Relaxation rate of a birth–death process with stimulated and spontaneous emission

A count n = 0, 1, 2, … rises by one at rate b(n) = 16n²/(n² + 9) + 4(n + 1) (cooperative self-activation + stimulated and spontaneous emission) and falls by one at rate d(n) = 0.2n(n − 1)(n − 2) + n(n + 3) (three-body loss + recombination with an excess partner). Bound the generator's gap Δ, with no cut-off on n.

Bounds are rounded outwards (lower ones down, upper ones up), and the constant B in Hardy's inequality is rounded up. Percentages come from the printed bounds.

For any observable f, the differences f(n+1) − f(n) decay under a tridiagonal matrix whose row n is −d(n), a(n) = b(n) + d(n+1), −b(n+1). Constants drop out, so its lowest level is Δ. A positive trial vector with successive ratios v(n) gives Chen's Barta-type bound Δ ≥ inf κ(n), κ = a(n) − d(n)/v(n−1) − b(n+1)v(n).
With v = 1, κ = (3n⁶ + 13n⁵ + 71n⁴ + 187n³ + 396n² − 810n − 720)/[5(n² + 9)(n² + 2n + 10)], and runs −1.6, −86/65, 138/65, 7.36, 13.7, 21.0, …. Its least value is at n = 0, and gives no bound.

From π(n+1)/π(n) = b(n)/d(n+1), the equilibrium π runs 0.1987, 0.1987, 0.1907, 0.1681, 0.1230, 0.0715, 0.0328, 0.0119, 0.0035, …, with median 2. Hardy's inequality gives Δ ≥ 1/(4B), where B is the largest product of a tail's probability and the resistance Σ1/(πb) between it and the median. From the unrounded π, the largest on each side are 0.199 × 1.78 for n ≤ 0 and 0.244 × 0.558 for n ≥ 4. So Δ ≥ 1/(4 × 0.355) ≥ 0.704.

To force κ ≥ x, take p(n) = b(n+1)v(n) from the pivots p(n) = a(n) − x − b(n)d(n)/p(n−1). Long values of b, d and a are shown to five digits, but used unrounded:
n | b | d | a | p at x = 3.2, rounded down | at 3.21, up
0 | 4 | 0 | 8 | 4.8 | 4.79
1 | 9.6 | 4 | 19.6 | 8.4 | 8.374
2 | 220/13 | 10 | 2348/65 | 12.77 | 12.71
3 | 24 | 19.2 | 56.8 | 17.51 | 17.34
4 | 30.24 | 32.8 | 82.24 | 22.39 | 21.83
5 | 608/17 | 52 | 1934/17 | 27.5 | 25.37
6 | 40.8 | 78 | 152.8 | 33.87 | 24.16
7 | 1320/29 | 112 | 200.72 | 47 | −13.49
8 | 3652/73 | 155.2 | 258.83 | 90.43 | –
9 | 54.4 | 208.8 | 328.4 | – | –
As p(8) ≥ b(9), continue with v = 1. Then κ(9 + j) − 3.2 ≥ (3j⁶ + 175j⁵ + 4285j⁴ + 56405j³ + 421022j² + 1687950j + 2831220)/[5(j² + 18j + 90)(j² + 20j + 109)] ≥ 0, so Δ ≥ 3.2. The pivot −13.49 shows that a finite block has a level at or below 3.21, so Δ ≤ 3.21.

The same two tests, with x optimized:
pivots kept | tail v | Δ ≥ | Δ ≤ | width over the best upper bound | seconds
2 | 1 | none | 5.32 | – | 0.2
3 | 1 | 0.299 | 4.20 | 122% | 0.2
5 | 1 | 2.89 | 3.39 | 16% | 0.2
6 | 1 | 3.133 | 3.268 | 4.2% | 0.2
8 | 1 | 3.2005 | 3.2076 | 0.22% | 0.2
9 | 1 | 3.20269 | 3.20401 | 0.041% | 0.2
11 | 1 | 3.20310 | 3.20314 | 0.0012% | 0.2

So 3.20310 ≤ Δ ≤ 3.20314, a width of 0.0012% of the upper bound. Hardy reaches 22% of that bound. The test function n has ⟨b⟩/Var n ≈ 18.4/3.24, about 1.77 times that bound (uncertified).